Delsarte–Yudin bounds for 96 particles on the sphere S¹⁷ with the long-range repulsion −√r

N = 96 classical particles lie on the unit sphere in ℝ¹⁸, and r is the chord between two. The energy E sums −√r over all 4560 pairs, and E₀ is its minimum.

Bounds are rounded outwards (lower ones down, upper ones up). Gaps come from the printed bounds, and shares of the gap are rounded so that they add up.

With t = x·y = 1 − r²/2, a pair has f(t) = −(2 − 2t)^(1/4). The zonal polynomials of S¹⁷ are P₁ = t, P₂ = (18t² − 1)/17, P₃ = (20t³ − 3t)/17, P₄ = (440t⁴ − 120t² + 3)/323, … By the addition theorem, each structure factor S_k = 1 + (1/48) Σ_pairs P_k(t) is a sum of squares. For h = Σ c_k P_k,
E = 4608 c₀ − 48 h(1) + Σ_pairs (f − h) + 48 Σ_(k≥1) c_k S_k,
so E₀ ≥ 4608 c₀ − 48 h(1) if h ≤ f and c₁, c₂, … ≥ 0.

Where should h touch f? The uniform moments are ⟨t^j⟩ = 0, 1/18, 0, 1/120, … If S₁ to S_m vanished, a particle's 95 partners would have Σ t^j = 96⟨t^j⟩ − 1 = −1, 13/3, −1, −1/5, … up to j = m. Rule m, the Gauss or Radau quadrature for these sums, puts w partners at each root t of a polynomial. As f's derivatives are nonnegative, its Hermite interpolant there is an h ≤ f. Each has c_k ≥ 0, and proves E₀ ≥ 48 Σ w f. The last column is the rule's own 1 + Σ w P_(m+1)(t), which no real configuration can make negative. All entries are calculated from the unrounded t and w.
m | polynomial | t (w) | f(t) | lower bound | S_(m+1)
1 | 95t + 1 | −0.011 (95) | −1.192 | −5437.0 | −4.6
2 | (t + 1)(141t − 5) | −1 (4.22), 0.035 (90.78) | −1.414, −1.179 | −5421.79 | −3.8
3 | 231t² + 51t − 10 | −0.346 (27.36), 0.125 (67.64) | −1.281, −1.150 | −5416.279 | 0.83
At m = 4 the rule needs w = −1.5 at t = −1. Rule 3 has S₅ = 1.4, S₆ = 1.0, S₇ = 0.86, S₈ = 1.0, S₉ = 1.0, and nothing negative up to k = 16, so by duality those degrees add nothing.

For an explicit h of degree 3, round the nodes to −0.35, −0.35, 0.15, 0.15 (doubled where h is tangent). Calculated unrounded and shown to 6 decimals, f's divided differences are
order 0: −1.281861, −1.281861, −1.141858, −1.141858
order 1: 0.237382, 0.280005, 0.335841
order 2: 0.085247, 0.111671
order 3: 0.052847
h = −1.281861 + 0.237382(t + 0.35) + 0.085247(t + 0.35)² + 0.052847(t + 0.35)²(t − 0.15)
= −1.189306 + 0.29798t + 0.114313t² + 0.052847t³
= −1.182955 + 0.305907 P₁ + 0.107962 P₂ + 0.04492 P₃.
Here f − h = (t + 0.35)²(t − 0.15)² f⁽⁴⁾(ξ)/24 ≥ 0, h(1) = −0.724166 and E₀ ≥ −5416.30.

The best of 75 numerical descents has, numerically, 96 inequivalent sites, with t from −0.544 to 0.295. Its verified energy gives −5416.279 ≤ E₀ ≤ −5416.153. Random positions average −5392.55, so the correlation energy (the amount that the upper bound saves) is 23.60. Relative to the correlation energy, the gap is 88% at degree 1, 24% at 2 and 0.53% at 3.

Of the remaining gap of 0.126, Σ (f − h) supplies 85.4% (all shares are uncertified, and from unrounded values). Here the trial's pairs are assigned to the relaxed optimum's nearest shell in t:
r | partners, relaxed | partners, trial | share of gap
1.323 | 67.6 | 68.44 | 55.9%
1.641 | 27.4 | 26.56 | 29.5%
The S_k supply 14.6%. Forbidding P_k at degree 3 adds the last column to the relative gap. A 0 means zero within the solvers' tolerance.
k | c_k | relaxed S_k | trial S_k | share of gap | loss
1 | 0.306 | 0 | 3.0×10⁻¹⁰ | under 0.1% | 2100%
2 | 0.107 | 0 | 0.00020 | 0.8% | 88%
3 | 0.0435 | 0 | 0.0083 | 13.8% | 23%

No slack term can exceed the gap, so a ground state has every r ≥ 0.43 (by interval bounds on the last f − h; the trial's least is 1.187) and S₁ ≤ 0.126/(48c₁) ≤ 0.0086, or |Σx| ≤ 0.91.